Does a stack of four dielectric layers reflect at every angle up to 90°?

An infinite stack of period 1 has thicknesses d = 0.3, 0.2, 0.3 and 0.2 and permittivities ε = 12.5, 16, 20 and 4. Let ν be the period over the vacuum wavelength, and λ = (2πν)². Light that has angle θ in vacuum obeys −(p u′)′ = λ w u, with p = 1 and w = ε − sin²θ for TE waves, or p = 1/ε and w = 1 − sin²θ/ε for TM waves. The first gap runs from ν₁ to ν₂. Is any frequency in it for both polarizations and all θ ≤ 90°?

Bounds are rounded outwards (lower ones down, upper ones up). Percentages come from the printed numbers.

As θ grows w falls, so by min–max every edge rises, and only ν₂ at 0° and ν₁ at 90° matter. At 0° the two polarizations have the same bands, so start there with TE. The edges are the two lowest antiperiodic eigenvalues λⱼ = 1/xⱼ, and by Hadamard's theorem the period's transfer matrix has (2 + tr T)/4 = Π(1 − λxⱼ). A layer with r = d/p, m = wd and φ² = λrm multiplies (u, pu′) by [[cos φ, r sin φ/φ], [−λm sin φ/φ, cos φ]]. The running product T is a power series with exact rational coefficients, shown here cut short and rounded:

through layer | r | m | T₁₁ | T₁₂ | T₂₁ | T₂₂
1 | 0.3 | 3.75 | 1 − 0.5625λ + 0.052734λ² | 0.3 − 0.05625λ | −3.75λ + 0.703125λ² | 1 − 0.5625λ + 0.052734λ²
2 | 0.2 | 3.2 | 1 − 1.6325λ + 0.47043λ² | 0.5 − 0.28608λ | −6.95λ + 4.0445λ² | 1 − 1.8425λ + 0.53220λ²
3 | 0.3 | 6 | 1 − 4.6175λ + 3.9135λ² | 0.8 − 1.3788λ | −12.95λ + 21.894λ² | 1 − 5.7425λ + 4.9420λ²
4 | 0.2 | 0.8 | 1 − 7.2875λ + 8.7319λ² | 1 − 2.5967λ | −13.75λ + 26.646λ² | 1 − 6.4625λ + 6.5226λ²

The full, unrounded product has
(2 + tr T)/4 ≈ 1 − 3.4375 λ + 3.813622 λ² − 1.674983 λ³ + 0.3917667 λ⁴ − 0.05680616 λ⁵ + …

The xⱼ are the Green's operator's eigenvalues, all positive, and Newton's identities give its traces sₙ = Σ xⱼⁿ:
s₁ = Σr Σm/4 = 1×13.75/4 = 3.4375
s₂ ≈ 3.4375 s₁ − 3.813622 × 2 ≈ 4.189162
s₃ ≈ 3.4375 s₂ − 3.813622 s₁ + 1.674983 × 3 ≈ 6.315868
s₄ ≈ 3.4375 s₃ − 3.813622 s₂ + 1.674983 s₁ − 0.3917667 × 4 ≈ 9.925603
s₅ ≈ 3.4375 s₄ − 3.813622 s₃ + 1.674983 s₂ − 0.3917667 s₁ + 0.05680616 × 5 ≈ 15.98704

Since x₁ ≤ s₁, ν₁ ≥ 0.0858 (Lyapunov, Krein). The ratio sₙ/sₙ₋₁ bounds x₁ from below, being a weighted mean of the xⱼ. Likewise the roots of (s₃ − xs₂)(s₅ − xs₄) = (s₄ − xs₃)² are Ritz values, and bound x₁ and x₂ from below. From these s₂ to s₅, x² − 2.53496x + 1.45253 ≈ 0, so x₁ ≥ 1.6598 and x₂ ≥ 0.875. Each leaves less of s₅ for the other: x₁⁵ + x₂⁵ ≤ s₅, with x₂ ≤ x₁, gives x₁ ≤ 1.7296 and x₂ ≤ 1.28. The exact traces confirm all four. Without rounding, in terms of ν = 1/(2π√x), and ending at other traces, against a true gap of about 0.02886 (uncertified, from the roots of 2 + tr T):

last trace | ν₁ | ν₂ | share of the gap proved
1 | ≥ 0.0858 | ≥ 0.121 | none
2 | [0.111, 0.145] | ≥ 0.132 | none
3 | [0.117, 0.130] | ≥ 0.133 | 10.4%
4 | [0.1194, 0.1265] | [0.135, 0.315] | 29.5%
5 | [0.1210, 0.1236] | [0.140, 0.171] | 56.8%
6 | [0.12186, 0.12221] | [0.1480, 0.1533] | 89.4%
7 | [0.121984, 0.122017] | [0.15040, 0.15119] | 98.3%
8 | [0.1219964, 0.1219995] | [0.15079, 0.15091] | 99.8%
9 | [0.1219975, 0.1219979] | [0.150848, 0.150864] | 99.97%

For TM at 90°:

through layer | r | m | T₁₁ | T₁₂ | T₂₁ | T₂₂
1 | 3.75 | 0.276 | 1 − 0.5175λ + 0.044634λ² | 3.75 − 0.646875λ | −0.276λ + 0.04761λ² | 1 − 0.5175λ + 0.044634λ²
2 | 3.2 | 0.1875 | 1 − 1.7007λ + 0.45556λ² | 6.95 − 3.7479λ | −0.4635λ + 0.24619λ² | 1 − 1.5206λ + 0.40649λ²
3 | 6 | 0.285 | 1 − 5.3367λ + 4.3012λ² | 12.95 − 20.524λ | −0.7485λ + 1.2084λ² | 1 − 4.3564λ + 3.4611λ²
4 | 0.8 | 0.15 | 1 − 5.9955λ + 5.6007λ² | 13.75 − 24.802λ | −0.8985λ + 2.0568λ² | 1 − 6.3589λ + 6.8405λ²

The full, unrounded product has
(2 + tr T)/4 ≈ 1 − 3.08859375 λ + 3.110315 λ² − 1.244857 λ³ + 0.2658718 λ⁴ − 0.03524151 λ⁵ + …

s₁ = Σr Σm/4 = 13.75×0.8985/4 = 3.08859375
s₂ ≈ 3.08859375 s₁ − 3.110315 × 2 ≈ 3.318781
s₃ ≈ 3.08859375 s₂ − 3.110315 s₁ + 1.244857 × 3 ≈ 4.378438
s₄ ≈ 3.08859375 s₃ − 3.110315 s₂ + 1.244857 s₁ − 0.2658718 × 4 ≈ 5.982132
s₅ ≈ 3.08859375 s₄ − 3.110315 s₃ + 1.244857 s₂ − 0.2658718 s₁ + 0.03524151 × 5 ≈ 8.344499

From these s₂ to s₅, x² − 2.19898x + 1.09859 ≈ 0, so x₁ ≥ 1.4315 and x₂ ≥ 0.767. Then x₁ ≤ 1.5188 and x₂ ≤ 1.19. The exact traces confirm all four. Without rounding, in terms of ν = 1/(2π√x), and ending at other traces, against a true gap of about 0.025345:

last trace | ν₁ | ν₂ | share of the gap proved
1 | ≥ 0.0905 | ≥ 0.128 | none
2 | [0.117, 0.154] | ≥ 0.140 | none
3 | [0.124, 0.139] | ≥ 0.140 | 3.95%
4 | [0.1272, 0.1358] | [0.142, 0.358] | 24.5%
5 | [0.1291, 0.1331] | [0.146, 0.182] | 50.9%
6 | [0.13050, 0.13114] | [0.1529, 0.1592] | 85.9%
7 | [0.130740, 0.130806] | [0.15559, 0.15651] | 97.8%
8 | [0.1307655, 0.1307717] | [0.15604, 0.15617] | 99.7%
9 | [0.1307678, 0.1307685] | [0.156103, 0.156120] | 99.96%

So ν₁ at 90° lies in [0.1307678, 0.1307685] for TM, and nine traces likewise put it in [0.12577, 0.12578] for TE, against [0.150848, 0.150864] for ν₂ at 0°. Hence 0.1307685 < ν < 0.150848 is in the gap throughout, which is 70% of the gap proved at 0°.